Lowest level of a polyomino of 18 squares with hard, free and attractive walls

· · A · · ·
· B C D E ·
F G H I J K
L M N O P ·
· Q · R · ·

In the union of these 18 unit squares, a particle has the energy ∫|∇ψ|² + ∮αψ², so that ∂ψ/∂n + αψ = 0 on the boundary. Here α = −1 along the bottom of R; α = 0 (free, or Neumann) along the bottom of Q and the top of B; and α = ∞ (hard, ψ = 0) on every other wall. Bound the lowest eigenvalue λ, in the continuum, and decide its sign. How does λ respond to a change of one wall?

Bounds are rounded outwards (lower ones down, upper ones up). Gaps come from the printed numbers.

Along a straight run of squares, the energy per unit probability is at least the lowest level of an interval with the same length and end coefficients.

direction | runs | length | α at the ends | level ≥
along x | A, Q, R | 1 | ∞, ∞ | 9.869
along x | BCDE | 4 | ∞, ∞ | 0.616
along x | FGHIJK | 6 | ∞, ∞ | 0.274
along x | LMNOP | 5 | ∞, ∞ | 0.394
along y | ACHN | 4 | ∞, ∞ | 0.616
along y | BGMQ | 4 | 0, 0 | 0
along y | DIOR | 4 | −1, ∞ | −0.999
along y | EJP | 3 | ∞, ∞ | 1.096
along y | FL | 2 | ∞, ∞ | 2.467
along y | K | 1 | ∞, ∞ | 9.869

No square's two runs are cheaper than I's, so slicing gives λ ≥ −0.725.

From above, try a piecewise bilinear ψ with these corner values:

 ·  ·  0  0  ·  ·  ·
 ·  0  0  0  0  0  ·
 0  0 12 15 10  0  0
 0  6 12 15 10  0  0
 0  0  0  0  0  0  ·
 ·  0  0  0  0  ·  ·

Summed over A to R, ∫|∇ψ|² = (0 + 576 + 1116 + 1000 + 400 + 144 + 576 + 54 + 150 + 600 + 0 + 144 + 576 + 1116 + 1000 + 400 + 0 + 0)/6 = 3926/3 and ∫ψ² = (0 + 576 + 2196 + 1900 + 400 + 144 + 2304 + 6588 + 5700 + 1200 + 0 + 144 + 1008 + 2196 + 1900 + 400 + 0 + 0)/36 = 6664/9. The integral of ψ² is 0 where α = −1. So λ ≤ 5889/3332 ≤ 1.768.

Hersch's method gives each shared edge its own number p, and adds p∫ψ² over that edge to the energy on one side and −p∫ψ² on the other, which changes nothing in total. Each square then separates into intervals with these Robin coefficients at their ends (α at walls), and λ is at least the lowest square's level. The table gives each interval's two coefficients and its ground state, with rounded constants and coordinates measured within the square, and adds up the exact levels, each rounded down.

square | x ends: ground state | y ends: ground state | level ≥
A | (∞, ∞): sin(πx) | (−2.94, ∞): sinh(2.92(1−y)) | 9.869 − 8.545 = 1.324
B | (∞, −0.17): sin(1.45x) | (−0.63, 0): cosh(0.887(1−y)) | 2.115 − 0.788 = 1.327
C | (0.17, 0.4): cos(0.730x − 0.23) | (−0.36, 2.94): sin(0.893(1−y) + 0.29) | 0.532 + 0.796 = 1.328
D | (−0.4, 0.71): sin(0.153(1−x) + 0.21) | (−0.52, ∞): sin(1.14(1−y)) | 0.023 + 1.309 = 1.332
E | (−0.71, ∞): sin(0.906(1−x)) | (−0.82, ∞): sin(0.722(1−y)) | 0.821 + 0.520 = 1.341
F | (∞, −1.52): sinh(1.32x) | (0.32, ∞): sin(1.75(1−y)) | −1.732 + 3.067 = 1.335
G | (1.52, −0.41): sin(0.594x + 0.37) | (0.44, 0.63): cos(0.987y − 0.42) | 0.353 + 0.974 = 1.327
H | (0.41, 0.16): cos(0.729x − 0.51) | (0.49, 0.36): cos(0.889y − 0.50) | 0.530 + 0.789 = 1.319
I | (−0.16, 0.73): cos(0.616x + 0.25) | (0.51, 0.52): cos(0.973y − 0.48) | 0.379 + 0.947 = 1.326
J | (−0.73, 2.94): sin(0.192(1−x) + 0.065) | (0.63, 0.82): cos(1.13y − 0.51) | 0.036 + 1.284 = 1.320
K | (−2.94, ∞): sinh(2.92(1−x)) | (∞, ∞): sin(πy) | −8.545 + 9.869 = 1.324
L | (∞, −1.14): sinh(0.657x) | (∞, −0.32): sin(1.34y) | −0.432 + 1.783 = 1.351
M | (1.14, −0.09): cos(0.832x − 0.94) | (2.9, −0.44): sin(0.798y + 0.27) | 0.692 + 0.637 = 1.329
N | (0.09, −0.12): cosh(0.203x + 0.48) | (∞, −0.49): sin(1.18y) | −0.042 + 1.382 = 1.340
O | (0.12, 0.9): cos(0.911x − 0.13) | (2.88, −0.51): sin(0.704y + 0.24) | 0.829 + 0.495 = 1.324
P | (−0.9, ∞): sin(0.542(1−x)) | (∞, −0.63): sin(1.02y) | 0.294 + 1.031 = 1.325
Q | (∞, ∞): sin(πx) | (0, −2.9): cosh(2.92y) | 9.869 − 8.510 = 1.359
R | (∞, ∞): sin(πx) | (−1, −2.88): cosh(2.91y − 0.36) | 9.869 − 8.497 = 1.372

Hence λ ≥ 1.319, set by H. Subdividing tightens this. Each row below uses the optimal p on its grid for the lower bound, and Rayleigh–Ritz with piecewise biquadratic functions for the upper one. The best trial state's kinetic energy is 1.43. Graded parts grow as 1:3:5:… from both ends.

parts per side | numbers p | functions | lower | upper | gap/kinetic energy | time
1 | 24 | 52 | 1.327 | 1.471 | 10% | 6 ms
2 equal | 120 | 250 | 1.356 | 1.453 | 6.8% | 20 ms
4 graded | 528 | 1078 | 1.400 | 1.438 | 2.7% | 50 ms
8 graded | 2208 | 4462 | 1.419 | 1.434 | 1.0% | 0.2 s
16 graded | 9024 | 18142 | 1.4266 | 1.4316 | 0.35% | 1.0 s

The attraction is too weak to pull λ below zero, which the printed certificate is the first to prove.

With a single wall changed, the same two methods give these enclosures of λ, for seven of the 22 walls.

wall | α | lower | upper
bottom of R | −1 → 0 | 1.424 | 1.433
bottom of Q | 0 → ∞ | 1.424 | 1.433
top of B | 0 → ∞ | 1.467 | 1.471
left of B | ∞ → 0 | 1.207 | 1.239
right of P | ∞ → 0 | 1.397 | 1.408
top of K | ∞ → 0 | 1.417 | 1.427
top of DE | ∞ → 0 | 1.159 | 1.178